Bounds on the magnetization curve of the mixed-spin (1, 1/2) Heisenberg antiferromagnet on the martini lattice with the short diagonals of its nonagons, J = (1/3, 3/4, 2/3, 1)

Spins 1 (A sites) and 1/2 (B sites) sit on the infinite martini lattice with the short diagonals of its nonagons. Its 2D cell has four sites (A, B1 to B3), and B1(0,1) is B1 shifted by (0,1) cells. Each cell's 15 bonds form four symmetry classes:
class 1, J₁ = 1/3: B1–B2, B1–B3, B2–B3 (making triangles)
class 2, J₂ = 3/4: A–B1(0,1), A–B2(1,0), A–B3 (making three-arm stars)
class 3, J₃ = 2/3: B1–B2(1,−1), B1–B3(0,−1), B2–B3(−1,0) (short diagonals, making triangles)
class 4, J₄ = 1: A–B1, A–B1(1,0), A–B2, A–B2(0,1), A–B3(1,0), A–B3(0,1) (short diagonals, making a connected net)
H = Σ J Sᵢ·Sⱼ − h Σ Sᶻᵢ counts each bond once, with ħ = 1. Bound the ground-state energy per site e at every h ≥ 0, and the field h* at which all spins become polarized.

Decimal bounds and ranges are rounded outwards (lower ends down, upper ends up). Gaps and the trial energy's size come from the rounded bounds.

Let c₁, c₂, c₃, c₄ be the mean of ⟨S·S⟩ over each class, and m that of ⟨Sᶻ⟩, which by site letter is m = (1/4)m(A) + (3/4)m(B). Then e = (1/4)c₁ + (9/16)c₂ + (1/2)c₃ + (3/2)c₄ − hm. A piece with total spin T has Tᶻ ≤ T, so any rising line under its levels, plotted against T, is an operator inequality in Tᶻ. Averaged over the piece's symmetry copies, it holds for these means in any state. S₁, S₂, … are a piece's spins as listed, and a sum of spins shares its letter with its quantum number.

The bond B1–B2 has levels −3/4, 1/4 at T = 0, 1, so c₁ ≥ max[−3/4, 2m(B) − 3/4].
The bond B1(0,1)–A has levels −1, 1/2 at T = 1/2, 3/2, so c₂ ≥ max[−1, (3/2)m(A) + (3/2)m(B) − 7/4].
The bond B1–B2(1,−1) likewise gives c₃ ≥ max[−3/4, 2m(B) − 3/4].
The bond B1–A likewise gives c₄ ≥ max[−1, (3/2)m(A) + (3/2)m(B) − 7/4].
(a) On the tetrahedron {B1, B2, B3, A}, T = S₁+S₂+S₃+S₄ gives S₁·S₂ + S₁·S₃ + S₁·S₄ + S₂·S₃ + S₂·S₄ + S₃·S₄ = (1/2)T(T+1) − 17/8. Its lowest level for each T is −7/4, −1/4, 9/4 at T = 1/2, 3/2, 5/2, and Tᶻ averages to m(A) + 3m(B). So
  3c₁ + c₂ + 2c₄ ≥ max[−7/4, (3/2)m(A) + (9/2)m(B) − 5/2, (5/2)m(A) + (15/2)m(B) − 4].
(b) On the 5-site piece {B1, A, A(−1,0), B3(0,−1), B2(1,−1)}, K = S₄+S₅, L = S₂+S₃+K and T = S₁+L give 2S₁·L + S₄·S₅ = T(T+1) − L(L+1) + (1/2)K(K+1) − 3/2. Its lowest level for each T is −11/4, −15/4, −15/4, 13/4 at T = 1/2, 3/2, 5/2, 7/2, and Tᶻ averages to 2m(A) + 3m(B). So
  5c₃ + 4c₄ ≥ max[−15/4, 14m(A) + 21m(B) − 85/4].
(c) On the 5-site piece {B1, B2, A, A(−1,0), A(0,−1)}, K = S₁+S₂, L = S₃+S₄+S₅ and T = K+L give K·L + 4S₁·S₂ = (1/2)T(T+1) − (1/2)L(L+1) + (3/2)K(K+1) − 3. Its lowest level for each T is −3, −3, −3, −3, 4 at T = 0, 1, 2, 3, 4, and Tᶻ averages to 3m(A) + 2m(B). So
  4c₁ + 2c₂ + 4c₄ ≥ max[−3, 21m(A) + 14m(B) − 24].

Minimizing e under these, with c₁ ≤ 1/4, c₂ ≤ 1/2, c₃ ≤ 1/4, c₄ ≤ 1/2, |m(A)| ≤ 1 and |m(B)| ≤ 1/2, gives a broken line:
h | optimal c₁, c₂, c₃, c₄ | optimal m(A), m(B) | e ≥
0 to 33/10 | 1/4, −1, −7/20, −1/2 | 7/30, 1/5 | −57/40 − (5/24)h
33/10 to 27/8 | 1/4, −1, −3/8, −15/32 | 5/16, 3/16 | −89/64 − (7/32)h
27/8 to 33/8 | 1/4, −15/32, −3/8, −15/32 | 2/3, 3/16 | −559/512 − (59/192)h
33/8 to 11/2 | 1/4, 1/2, −1/44, −10/11 | 13/66, 4/11 | −33/32 − (85/264)h
11/2 to 47/6 | 1/4, 1/2, 1/12, −3/4 | 1/4, 5/12 | −71/96 − (3/8)h
above 47/6 | 1/4, 1/2, 1/4, 1/2 | 1, 1/2 | 39/32 − (5/8)h
As e is concave in h, and its slope is at least −5/8, only the corners need proof, each by a positive combination of the inequalities. For example:
  h = 0: e = (17/20)(−c₁) + (1/80)c₂ + (1/10)(5c₃ + 4c₄) + (11/20)(2c₁ + c₂ + 2c₄) ≥ −17/80 − 1/80 − 3/8 − 33/40 = −57/40
  h = 33/8: e = (23/16)(−c₁) + (3/16)(c₃ − 2m(B)) + (1/16)(2c₄ − 3m(A) − 3m(B)) + (9/32)(6c₁ + 2c₂ + 4c₄ − 3m(A) − 9m(B)) + (1/16)(5c₃ + 4c₄) ≥ −23/64 − 9/64 − 7/32 − 45/32 − 15/64 = −151/64
  h = 47/6: e = (3/2)(−c₁) + (1/48)(−c₂) + (1/2)(c₃ − 2m(B)) + (1/6)(2c₄ − 3m(A) − 3m(B)) + (7/24)(6c₁ + 2c₂ + 4c₄ − 5m(A) − 15m(B)) ≥ −3/8 − 1/96 − 3/8 − 7/12 − 7/3 = −353/96

Trial states give upper bounds. In the cone state the spins have azimuth 0° at A, 180° at B1, 180° at B2, 180° at B3 in every cell, and one polar angle θ. So e ≤ −(27/32) sin²θ + (39/32) cos²θ − (5/8)h cos θ, which is least at cos θ = (5/33)h, up to 1.
State 1 has A down and the rest up: c₁ = 1/4, c₂ = −1/2, c₃ = 1/4, c₄ = −1/2 and m = 1/8, so e ≤ −27/32 − (1/8)h.
State 2 has all spins up: c₁ = 1/4, c₂ = 1/2, c₃ = 1/4, c₄ = 1/2 and m = 5/8, so e ≤ 39/32 − (5/8)h.

The pieces are added one at a time below. Gaps are relative to 0.843, the size of the trial energy at h = 0. The last column is what the inequalities allow once e is at most the trial energy, before that is rounded.
h | e ≥ from bonds | with (a) | with (b) | with (c) | e ≤ | gap | m over its saturated value
0 | −2.625 | −2.094 | −1.700 | −1.425 | −0.843 (state 1) | 69% | ≤ 0.57
2 | −2.875 | −2.344 | −1.950 | −1.842 | −1.093 (state 1) | 89% | ≤ 0.71
4 | −3.375 | −2.594 | −2.321 | −2.321 | −1.601 (cone) | 85% | 0.07 to 0.87
6 | −4.125 | −2.990 | −2.990 | −2.990 | −2.548 (cone) | 52% | 0.29 to 0.99

Above h = 47/6 the lower bound equals the polarized state's energy, so h* ≤ 47/6. The cone is lower than that state up to h = 33/5. Small tilts εu, with u = 3, −2, −2, −2 on A, B1, B2, B3, do better. As Σ(uᵢ − uⱼ)² is 0, 75, 0 and 150 by class, they change a cell's energy by ε²/2 times hΣSᵢuᵢ² − ΣJSᵢSⱼ(uᵢ − uⱼ)² = 15h − 825/8, which is negative for h < 55/8. So 6.875 ≤ h* ≤ 7.834.